Ising chain, with J₁, J₂, J₃, K, L and h

An infinite chain has spins σ = ±1. The energy is the sum over i of w = J₁σᵢ₋₁σᵢ + J₂σᵢ₋₂σᵢ + J₃σᵢ₋₃σᵢ + Kσᵢ₋₂σᵢ₋₁σᵢ + Lσᵢ₋₃σᵢ₋₂σᵢ₋₁σᵢ − hσᵢ. Bound the least energy per site, E₀, over all sequences, for (J₁, J₂, J₃, K, L, h) = (−5, 5, 5, −2, −3, 6), (1, −1, 1, −2, 2, 2) and (1, 8, 6, 6, −2, 13).

A sequence is a walk v → v′ on 8 states, the last three symbols, and w(x) is the cost of appending x. For any function u, u(v′) − u(v) telescopes, so E₀ ≥ min [w + u(v′) − u(v)] over all steps. Any cycle's mean cost is an upper bound, and the best u reaches the minimum mean cycle.

For (−5, 5, 5, −2, −3, 6), no step is cheaper than appending + to −−+, so E₀ ≥ −5 − 5 − 5 + 2 − 3 − 6 = −22.

v | w(+) | w(−)
+++ | −6 | 6
++− | 14 | −14
+−+ | −6 | 6
+−− | −6 | 6
−++ | −10 | 10
−+− | −2 | 2
−−+ | −22 | 22
−−− | −10 | 10

Write the state as abd. A linear program finds the best polynomial u of each degree.
Karp's algorithm finds the cycle (+++−−), which gives E₀ ≤ −46/5. Gaps are relative to the full range of the energy per site, from the minimum to the maximum mean cycle, 96/5.
Degree 1, 3 coefficients: u = 2b gives E₀ ≥ −18, a gap of 46%.
Degree 2, 6 coefficients: u = (6a + 10b + 20d − 4ab + 18bd)/5 gives E₀ ≥ −46/5. Then no excess Δ = w + u(v′) − u(v) + 46/5 is negative:

v | u | Δ(+) | Δ(−)
+++ | 10 | 16/5 | 0
++− | −26/5 | 144/5 | 0
+−+ | 2/5 | 12 | 44/5
+−− | −2/5 | 0 | 56/5
−++ | 46/5 | 0 | 24/5
−+− | −6 | 68/5 | 84/5
−−+ | −18/5 | 0 | 144/5
−−− | −22/5 | 0 | 96/5

Δ vanishes along +−− → −−+ → −++ → +++ → ++− → +−−, which repeats (+++−−), so E₀ = (J₁ − 3J₂ − 3J₃ + K + L − h)/5 = −46/5. No other cycle ties. A cheapest fault, …(+++−−) ++++−− (+++−−)…, pays 16/5 on +++ → +++. Now vary K alone. As E₀ is concave, certificates at the crossings and limits (not shown) prove the whole table.

a ground state | E₀ | range
(+) | K − 4 | K ≤ −6
(+++−−) | (K − 44)/5 | −6 ≤ K ≤ 4
(++−−) | −8 | 4 ≤ K ≤ 8
(++−−−) | (−32 − K)/5 | 8 ≤ K ≤ 13
(++−) | 4 − K | K ≥ 13

For (1, −1, 1, −2, 2, 2), no step is cheaper than appending + to −++, so E₀ ≥ 1 − 1 − 1 − 2 − 2 − 2 = −7.

v | w(+) | w(−)
+++ | −1 | 1
++− | −3 | 3
+−+ | 1 | −1
+−− | −1 | 1
−++ | −7 | 7
−+− | −1 | 1
−−+ | 3 | −3
−−− | −7 | 7

Karp's algorithm finds the cycle (+++−), which gives E₀ ≤ −2. Gaps are relative to the full range, 9.
Degree 1, 3 coefficients: u = (5a + 6b + 5d)/3 gives E₀ ≥ −11/3, a gap of 19%.
Degree 2, 6 coefficients: u = (3a + 3b + 2d + ad − 3bd)/2 gives E₀ ≥ −3, a gap of 11%.
Degree 3, 7 coefficients: u = (3a + 3b + 3d + 2ad − 4bd + 5abd)/4 gives E₀ ≥ −2. Then no excess Δ = w + u(v′) − u(v) + 2 is negative:

v | u | Δ(+) | Δ(−)
+++ | 3 | 1 | 0
++− | 0 | 0 | 4
+−+ | 1 | 0 | 2
+−− | −1 | 3 | 0
−++ | −2 | 0 | 11
−+− | 2 | 0 | 0
−−+ | 1 | 2 | 0
−−− | −4 | 0 | 9

Δ vanishes along ++− → +−+ → −++ → +++ → ++−, which repeats (+++−), so E₀ = (−K − 2L − h)/2 = −2. The only other such cycle, (+−−−), shares no state with it, so there is no residual entropy. Now vary K alone.

a ground state | E₀ | range
(+) | 1 + K | K ≤ −4
(+−−−) | (K − 2)/2 | −4 ≤ K ≤ −2
(+++−) | (−6 − K)/2 | −2 ≤ K ≤ 16/3
(++−) | (−1 − 3K)/3 | K ≥ 16/3

For (1, 8, 6, 6, −2, 13), no step is cheaper than appending + to −−+, so E₀ ≥ 1 − 8 − 6 − 6 − 2 − 13 = −34.

v | w(+) | w(−)
+++ | 6 | −6
++− | −4 | 4
+−+ | −18 | 18
+−− | −12 | 12
−++ | −2 | 2
−+− | −20 | 20
−−+ | −34 | 34
−−− | −20 | 20

Karp's algorithm finds the cycle (++−−), which gives E₀ ≤ −10. Gaps are relative to the full range, 30.
Degree 1, 3 coefficients: u = (33a + 46b + 24d)/5 gives E₀ ≥ −78/5, a gap of 19%.
Degree 2, 6 coefficients: u = (8a + 15b + 15d − 7ab − 9ad)/2 gives E₀ ≥ −12, a gap of 6.7%.
Degree 3, 7 coefficients: u = (11a + 27b + 25d − 10ab − 6ad − 11abd)/4 gives E₀ ≥ −10. Then no excess Δ = w + u(v′) − u(v) + 10 is negative:

v | u | Δ(+) | Δ(−)
+++ | 9 | 16 | 0
++− | 5 | 7 | 0
+−+ | 6 | 3 | 18
+−− | −9 | 0 | 14
−++ | 17 | 0 | 0
−+− | −4 | 0 | 25
−−+ | −7 | 0 | 47
−−− | −17 | 0 | 30

Δ vanishes along +−− → −−+ → −++ → ++− → +−−, which repeats (++−−), so E₀ = L − J₂ = −10. Other cycles, such as (+++−−), have no excess either. In all, 6 steps on 5 states lie on such cycles. The largest eigenvalue of their adjacency matrix is the root 1.1673 of x⁵ − x − 1, whose logarithm, 0.155, is the residual entropy per site. Now vary h ≥ 0 alone.

a ground state | E₀ | range
(++−−) | −10 | 0 ≤ h ≤ 13
(+++−−) | (−37 − h)/5 | 13 ≤ h ≤ 64/3
(+++−) | (−2 − h)/2 | 64/3 ≤ h ≤ 40
(+) | 19 − h | h ≥ 40